A massless particle in a linear potential with an exponential centre: local-energy bounds for a nonlocal operator

In the continuum in three dimensions (ħ = c = 1), H = |p| + V(r), where |p| = √(−∇²) and V = r + e^(−r). Bound the lowest level E for ℓ = 0, ℓ = 1 and ℓ = 3. Gaps are relative to the kinetic energy.

Bounds are rounded outwards (lower ones down, upper ones up). Gaps come from the printed numbers.

Dividing out r^ℓ turns each sector into the radial problem in D = 3 + 2ℓ dimensions. The kernel of |p| is negative off the diagonal, so Barta's inequality survives: E ≥ inf L, with L = V + (|p|ψ)/ψ, for any positive ψ. Take ψ = z^h Q(z), with z = a²/(a² + r²), h = (D + 1)/2 and a polynomial Q. Since z^h is the Poisson kernel, |p| acts on it by a derivative in a, and further derivatives give |p|z^(h+j) = z^h Tⱼ(z)/a, with T₀ = 2hz − 1 and Tⱼ₊₁ = Tⱼ + [Tⱼ/2 − (1 − z)(hTⱼ + zTⱼ′)]/(h + j). For each number of terms, a is chosen anew and linear programs choose Q, which is rounded to integers, and interval arithmetic proves each infimum. The tables show L at a few radii, the Ritz upper bound from the same functions, and the gap between the two bounds.

For ℓ = 0, D = 3, and the recursion starts with T₀ = −1 + 4z, T₁ = −1/4 − 2z + 6z², T₂ = −1/8 − z/2 − 3z² + 8z³ and T₃ = −5/64 − z/4 − 3z²/4 − 4z³ + 10z⁴.
- a = 2 and Q = 1 give L = V + (−1 + 4z)/2 ≥ 2.46, tightest at r ≈ 1.0. This ψ has ⟨|p|⟩ = 3/4 and ⟨V⟩ ≈ 1.9567.
- a = 1.5 and Q = 2 − z give L = V + (−7 + 40z − 24z²)/(6Q) ≥ 2.5, tightest at r ≈ 0 and 1.5.
- a = 3 and Q = 8 − 35z + 64z² give L = V + (−29 + 280z − 1608z² + 2048z³)/(12Q) ≥ 2.555, tightest at r ≈ 0 and 2.3.
- a = 3 and Q = 1 − 7z + 35z² + 32z³ give L = V + (−49 − 60z − 1368z² + 1216z³ + 2560z⁴)/(24Q) ≥ 2.569, tightest at r ≈ 0 and 1.9.
- a = 2.5 and Q = 100 − 970z + 5352z² − 3744z³ + 123z⁴ + 566z⁵ give L ≥ 2.57957, tightest at r ≈ 1.1 and 2.1.
terms | L(0.25) | L(0.8) | L(1.5) | L(3) | L(8) | lower | upper | gap | lower bound's time
1 | 2.498 | 2.473 | 2.503 | 3.165 | 7.618 | 2.46 | 2.7067 | 25% | 8 ms
2 | 2.522 | 2.559 | 2.501 | 3.053 | 7.520 | 2.5 | 2.6189 | 12% | 0.2 s
3 | 2.562 | 2.582 | 2.576 | 2.601 | 7.730 | 2.555 | 2.5808 | 2.7% | 0.3 s
4 | 2.575 | 2.586 | 2.575 | 2.607 | 3.752 | 2.569 | 2.5804 | 1.2% | 0.3 s
6 | 2.58126 | 2.58025 | 2.57993 | 2.58389 | 5.514 | 2.57957 | 2.580305 | 0.076% | 0.4 s
With up to eight terms Ritz reaches 2.580302, which leaves a gap of 0.076% of the kinetic energy, itself about 0.968.

For ℓ = 1, D = 5, and the recursion starts with T₀ = −1 + 6z, T₁ = −1/6 − 2z + 8z², T₂ = −1/16 − 3z/8 − 3z² + 10z³ and T₃ = −1/32 − 3z/20 − 3z²/5 − 4z³ + 12z⁴.
- a = 2 and Q = 1 give L = V + (−1 + 6z)/2 ≥ 3.12, tightest at r ≈ 1.8. This ψ has ⟨|p|⟩ = 5/4 and ⟨V⟩ ≈ 2.0232.
- a = 2.5 and Q = 1 + 2729z give L = V + (−2735 − 32712z + 130992z²)/(15Q) ≥ 3.171, tightest at r ≈ 1.8.
- a = 3 and Q = 1 − 10z + 55z² give L = V + (−133 + 258z − 11760z² + 26400z³)/(144Q) ≥ 3.21, tightest at r ≈ 1.8.
- a = 3 and Q = 2 − 19z + 65z² − 11z³ give L = V + (−1225 + 13092z − 163392z² + 333120z³ − 63360z⁴)/(1440Q) ≥ 3.2186, tightest at r ≈ 0 and 2.0.
- a = 2.5 and Q = 189 − 2324z + 11874z² − 16443z³ + 9948z⁴ − 2257z⁵ give L ≥ 3.22823, tightest at r ≈ 1.3 and 2.3.
terms | L(0.3) | L(1) | L(2) | L(4) | L(10) | lower | upper | gap | lower bound's time
1 | 3.47 | 3.27 | 3.14 | 4.12 | 9.62 | 3.12 | 3.274 | 11% | 10 ms
2 | 3.328 | 3.249 | 3.177 | 3.880 | 8.264 | 3.171 | 3.2317 | 4.5% | 0.2 s
3 | 3.234 | 3.234 | 3.212 | 3.508 | 7.762 | 3.21 | 3.2292 | 1.4% | 0.3 s
4 | 3.2259 | 3.2370 | 3.2187 | 3.2925 | 9.141 | 3.2186 | 3.2291 | 0.78% | 0.4 s
6 | 3.23123 | 3.22902 | 3.22857 | 3.22914 | 9.428 | 3.22823 | 3.228986 | 0.056% | 0.5 s
With up to eight terms Ritz reaches 3.228975, which leaves a gap of 0.055% of the kinetic energy, itself about 1.35.

For ℓ = 3, D = 9, and the recursion starts with T₀ = −1 + 10z, T₁ = −1/10 − 2z + 12z², T₂ = −1/40 − z/4 − 3z² + 14z³ and T₃ = −1/112 − z/14 − 3z²/7 − 4z³ + 16z⁴.
- a = 2.5 and Q = 1 give L = V + (−2 + 20z)/5 ≥ 4.165, tightest at r ≈ 2.2. This ψ has ⟨|p|⟩ = 9/5 and ⟨V⟩ ≈ 2.4870.
- a = 3 and Q = 1 + 3876z give L = V + (−1943 − 38710z + 232560z²)/(15Q) ≥ 4.189, tightest at r ≈ 2.0.
- a = 2 and Q = 9 − 15z + 7z² give L = V + (−307 + 4730z − 8040z² + 3920z³)/(80Q) ≥ 4.197, tightest at r ≈ 2.3.
- a = 3 and Q = 1 − 16z + 182z² − 103z³ give L = V + (−1697 + 2160z − 388560z² + 1657600z³ − 922880z⁴)/(1680Q) ≥ 4.22, tightest at r ≈ 2.4.
- a = 3 and Q = 1513 − 14475z + 50355z² − 60615z³ + 31976z⁴ − 6024z⁵ give L ≥ 4.248963, tightest at r ≈ 1.5 and 2.4.
terms | L(0.4) | L(1.2) | L(2.5) | L(5) | L(12) | lower | upper | gap | lower bound's time
1 | 4.570 | 4.352 | 4.182 | 5.407 | 11.766 | 4.165 | 4.2870 | 6.3% | 8 ms
2 | 4.300 | 4.244 | 4.220 | 5.273 | 11.006 | 4.189 | 4.2521 | 3.3% | 0.2 s
3 | 4.557 | 4.225 | 4.206 | 5.365 | 11.731 | 4.197 | 4.2622 | 3.4% | 0.3 s
4 | 4.245 | 4.280 | 4.221 | 4.839 | 9.692 | 4.22 | 4.2498 | 1.5% | 0.3 s
6 | 4.25318 | 4.249687 | 4.248970 | 4.460 | 12.118 | 4.248963 | 4.249612 | 0.034% | 0.6 s
With up to eight terms Ritz reaches 4.249603, which leaves a gap of 0.033% of the kinetic energy, itself about 1.93.

The step from ℓ = 0 to ℓ = 1 is between 0.6479 and 0.6495.